Relaxation rate of a birth–death process with cooperatively repressed production

A count n = 0, 1, 2, … rises by one at rate b(n) = 50/(n² + 4) (cooperatively repressed production) and falls by one at rate d(n) = 0.5n + 0.1n(n − 1) (decay + pairwise competition). Bound the generator's gap Δ, with no cut-off on n.

Bounds are rounded outwards (lower ones down, upper ones up), and the constant B in Hardy's inequality is rounded up. Percentages come from the printed bounds.

For any observable f, the differences f(n+1) − f(n) decay under a tridiagonal matrix whose row n is −d(n), a(n) = b(n) + d(n+1), −b(n+1). Constants drop out, so its lowest level is Δ. A positive trial vector with successive ratios v(n) gives Chen's Barta-type bound Δ ≥ inf κ(n), κ = a(n) − d(n)/v(n−1) − b(n+1)v(n).
With v = 1, κ = (2n⁵ + 9n⁴ + 28n³ + 61n² + 1080n + 600)/[10(n² + 2n + 5)(n² + 4)], and runs 3, 4.45, 859/260, 159/65, 301/145, 229/116, 2.01, 2.11, …. Its least value is at n = 5, so Δ ≥ 229/116.
With v = 21/20, κ = (n⁶ + 48n⁵ + 206n⁴ + 632n³ + 808n² + 22760n + 10500)/[210(n² + 2n + 5)(n² + 4)], and runs 2.5, 4.161, 3.169, 2.421, 2.142, 2.126, 2.245, 2.438, …. Its least value is at n = 5, so Δ ≥ 2.12.

From π(n+1)/π(n) = b(n)/d(n+1), the equilibrium π runs 0.00046, 0.012, 0.097, 0.288, 0.346, 0.192, 0.055, 0.0090, …, with median 4. Hardy's inequality gives Δ ≥ 1/(4B), where B is the largest product of a tail's probability and the resistance Σ1/(πb) between it and the median. From the unrounded π, the largest on each side are 0.397 × 0.903 for n ≤ 3 and 0.257 × 1.16 for n ≥ 5. So Δ ≥ 1/(4 × 0.359) ≥ 0.696.

To force κ ≥ x, take p(n) = b(n+1)v(n) from the pivots p(n) = a(n) − x − b(n)d(n)/p(n−1):
n | b | d | a | p at x = 2.4, rounded down | at 2.41, up
0 | 12.5 | 0 | 13 | 10.6 | 10.59
1 | 10 | 0.5 | 11.2 | 8.328 | 8.318
2 | 6.25 | 1.2 | 8.35 | 5.049 | 5.039
3 | 50/13 | 2.1 | 458/65 | 3.046 | 3.034
4 | 2.5 | 3.2 | 7 | 1.973 | 1.954
5 | 50/29 | 4.5 | 224/29 | 1.391 | 1.344
6 | 1.25 | 6 | 8.95 | 1.158 | 0.9597
7 | 50/53 | 7.7 | 2794/265 | – | 0.5643
8 | 25/34 | 9.6 | 1057/85 | – | −2.483
As p(6) ≥ (6/5)b(7), continue with v = 6/5. Then κ(7 + j) − 2.4 ≥ (j⁶ + 60j⁵ + 1292j⁴ + 13560j³ + 73219j² + 190320j + 182588)/[60(j² + 14j + 53)(j² + 16j + 68)] ≥ 0, so Δ ≥ 2.4. The pivot −2.483 shows that a finite block has a level at or below 2.41, so Δ ≤ 2.41.

The same two tests, with x optimized:
pivots kept | tail v | Δ ≥ | Δ ≤ | width over the best upper bound | seconds
1 | 21/20 | 2.12 | 13.1 | 456% | 0.2
3 | 11/9 | 2.27 | 6.47 | 174% | 0.2
4 | 5/4 | 2.28 | 4.27 | 83% | 0.2
6 | 11/10 | 2.4035 | 2.61 | 8.6% | 0.2
7 | 21/20 | 2.40801 | 2.444 | 1.5% | 0.2
9 | 51/50 | 2.40831 | 2.40858 | 0.011% | 0.2
10 | 1 | 2.40832 | 2.40834 | <0.001% | 0.2

So 2.40832 ≤ Δ ≤ 2.40834, a width of under 0.001% of the upper bound. Hardy reaches 29% of that bound, and v = 21/20 reaches 88%. The test function n has ⟨b⟩/Var n ≈ 3.11/1.26, about 1.02 times that bound (uncertified).